A spin-1 Coulomb problem with Rashba coupling

In effective atomic units, H = ½p² + ½(S_xp_y − S_yp_x) − 1/r, with spin-1 matrices S. Enclose E, the lowest level with J_z = L_z + S_z = 2, in the 2D continuum.

Bounds are rounded outwards (lower ones down, upper ones up), and each ε up to which W ≥ 0 is proved is rounded down. Gaps and percentages come from the printed numbers.

Without the attraction, H₀ has the lowest band ½p² − √((½p_y)² + (½p_x)²). Its minimum is at |p| = 0.5, where the energy is E₀ = −0.5²/2 = −0.125.

Absorbing the coupling into a matrix gauge field costs at most (0.25 + 0.25)/2, so the diamagnetic inequality gives E ≥ −2 − 0.25 = −2.25. Giving 0.285p² to the attraction puts its lowest level in this sector, n = 3/2, at −(2/9)/0.57. Then the band of H₀ − 0.285p² starts at −0.5²/0.86 = −25/86. Together, E ≥ −0.6806. From above, the trial function r e^(−λr) with n, m, spin = 3/2, 1, +1 has ⟨H⟩ = 0.5λ² − (2/3)λ, and λ = 0.67 gives E ≤ −0.2222.

To prove E ≥ ε, show that H − ε has no negative eigenvalue. For a share t of the kinetic energy, write H − ε = [t(p² + λ²)/2 − 1/r] + W. The bracket is diagonal in the Sturmians, which are Coulomb functions with the common exponent λ and ⟨1/r⟩ = 1. Its entries are tλn − 1, with n = radial nodes + |m| + ½, so only the first few are negative. If W ≥ 0, then W ≥ WP(PWP)⁻¹PW for any projector P (Aronszajn), and with P on a few Sturmians that leaves a finite matrix. For one function φ, with w = ⟨s, Wφ⟩ on each Sturmian s, the determinant changes sign, so that one negative eigenvalue is lifted, if ⟨φ, Wφ⟩ + Σw²/(tλn − 1) < 0. Sturmians left out of a table have w = 0.

Take t = 0.5, λ = 1 and ε = −0.501. Then the band of H₀ − 0.25p² starts at −0.5²/1 = −0.25. That is at least ε + tλ²/2 = −0.251, so W ≥ 0. For the single Sturmian φ with n, m, spin = 3/2, 1, +1,
  Wφ = [0.75/r + 0.001 + ½(S_xp_y − S_yp_x)]φ.
The table has each operator's element between s and φ at λ = 1. By scaling, w is their sum with the weights 0.001 and 0.5, plus 0.75 for s = φ.
s (n, m, spin) | overlap | S_xp_y − S_yp_x | w | tλn − 1 | w²/(tλn − 1)
3/2, 1, +1 | 3/2 | 0 | 0.7515 | −0.25 | −2.259
5/2, 1, +1 | −√3/2 | 0 | −8.660e-4 | 0.25 | 3.0e-6
5/2, 2, 0 | 0 | √6/2 | 0.6124 | 0.25 | 1.500
The last column and ⟨φ, Wφ⟩ = 0.7515 add up to −0.0075 < 0. That lifts the bracket's only negative entry, so E ≥ −0.501.

A mixture φ = Σ c·s does better, at t = 0.44, λ = 1 and ε = −0.453. Then the band of H₀ − 0.22p² starts at −0.5²/1.12 = −25/112. That covers ε + tλ²/2 = −0.233. With ⟨X⟩ for ⟨s, Xφ⟩ at λ = 1,
  w = ⟨s, Wφ⟩ = 0.56·n·c − 0.047⟨1⟩ + 0.5⟨S_xp_y − S_yp_x⟩.
s (n, m, spin) | c | ⟨1⟩ | ⟨S_xp_y − S_yp_x⟩ | w | tλn − 1 | w²/(tλn − 1)
3/2, 1, +1 | 20 | 30.866 | −14.697 | 8.001 | −0.34 | −188.3
5/2, 1, +1 | −1 | −18.406 | 0 | −0.5349 | 0.1 | 2.861
5/2, 2, 0 | −12 | −30.000 | 34.677 | 1.949 | 0.1 | 37.99
7/2, 1, +1 | −1 | −2.086 | 6.000 | 1.138 | 0.54 | 2.398
7/2, 2, 0 | 0 | 13.42 | −1.581 | −1.421 | 0.54 | 3.739
7/2, 3, −1 | 5 | 17.500 | −23.238 | −2.642 | 0.54 | 12.93
9/2, 1, +1 | 0 | 1.9365 | 0 | −0.09102 | 0.98 | 0.0085
9/2, 2, 0 | 0 | 0 | −4.436 | −2.218 | 0.98 | 5.020
9/2, 3, −1 | 0 | −6.614 | 0 | 0.3109 | 0.98 | 0.099
Here Σ cw = 122.8 and the last column sums to −123.3. Their total is negative, so E ≥ −0.453.

Now P takes all Sturmians with n ≤ N. The upper bound is Rayleigh–Ritz's in the same shells, with its own λ, and both are checked in interval arithmetic.
N | functions | λ | t | lower | upper | gap/binding | seconds, given λ
3/2 | 1 | 1 | 0.5 | −0.501 | −0.22 | 0.88 | 0.008
5/2 | 3 | 0.95 | 0.48 | −0.457 | −0.384 | 0.23 | 0.008
7/2 | 6 | 0.95 | 0.467 | −0.4462 | −0.4419 | 0.013 | 0.009
11/2 | 12 | 0.95 | 0.466 | −0.444854 | −0.444788 | 2.1e-4 | 0.01
15/2 | 18 | 0.95 | 0.466 | −0.44483503 | −0.44483420 | 2.6e-6 | 0.01
21/2 | 27 | 0.95 | 0.46 | −0.4448348084 | −0.4448348072 | 3.8e-9 | 0.008
The binding energy obeys 0.3198348072 ≤ E₀ − E ≤ 0.3198348084, and relative gaps use its lower end. The earlier lower bounds fall short of the best upper one by 564% (diamagnetic inequality), 74% (shared kinetic energy), 18% (one-function projection) and 2.6% (mixture).

Perturbation theory from −2/9 adds −0.25 (|m| = 2) at second order. Its total, −0.4722, is below the best lower bound by 8.6% of the binding energy.

At N = 11/2 and λ = 0.95, a small t leaves more Sturmians with tλn < 1, and a large t makes W ≥ 0 fail sooner:
t | 1/(tλ) | W ≥ 0 is proved up to ε = | lower
0.05 | 21.1 | −0.1542 | none found
0.1 | 10.5 | −0.1841 | none found
0.3 | 3.51 | −0.3140 | −0.44498
0.466 | 2.26 | −0.4444 | −0.444854
0.73 | 1.44 | −0.7924 | −0.793

The best Ritz function's moments (uncertified), with the first trial's in brackets, are ⟨1/r⟩ ≈ 0.490 (0.447), ⟨r⟩ ≈ 2.65 (2.99), ⟨S_xp_y − S_yp_x⟩ ≈ −0.800 (0) and ⟨S_z⟩ ≈ 0.412 (1.00). The weights of abs(m) = 1, 2 and 3 are 0.5117, 0.3882 and 0.1001.

Varying a factor on the coupling:
factor | E₀ | binding at least | at most
0.3 | −0.01125 | 0.23337 | 0.23338
0.7 | −0.06125 | 0.27680 | 0.27682
1 | −0.125 | 0.31983 | 0.31984
1.4 | −0.245 | 0.38121 | 0.38122

The sector's lowest level of H + g(S_xp_y − S_yp_x) is concave in g, and its slope is the mean ⟨S_xp_y − S_yp_x⟩. So the chords between lower bounds at ±g and E ≤ −0.4448348072 enclose that mean.
g | lower at g | lower at −g | mean ≥ | ≤
0.1 | −0.5302615317 | −0.3706117704 | −0.86 | −0.74
0.01 | −0.4528879812 | −0.4368932060 | −0.806 | −0.794
0.002 | −0.4464365456 | −0.4432375339 | −0.8009 | −0.7986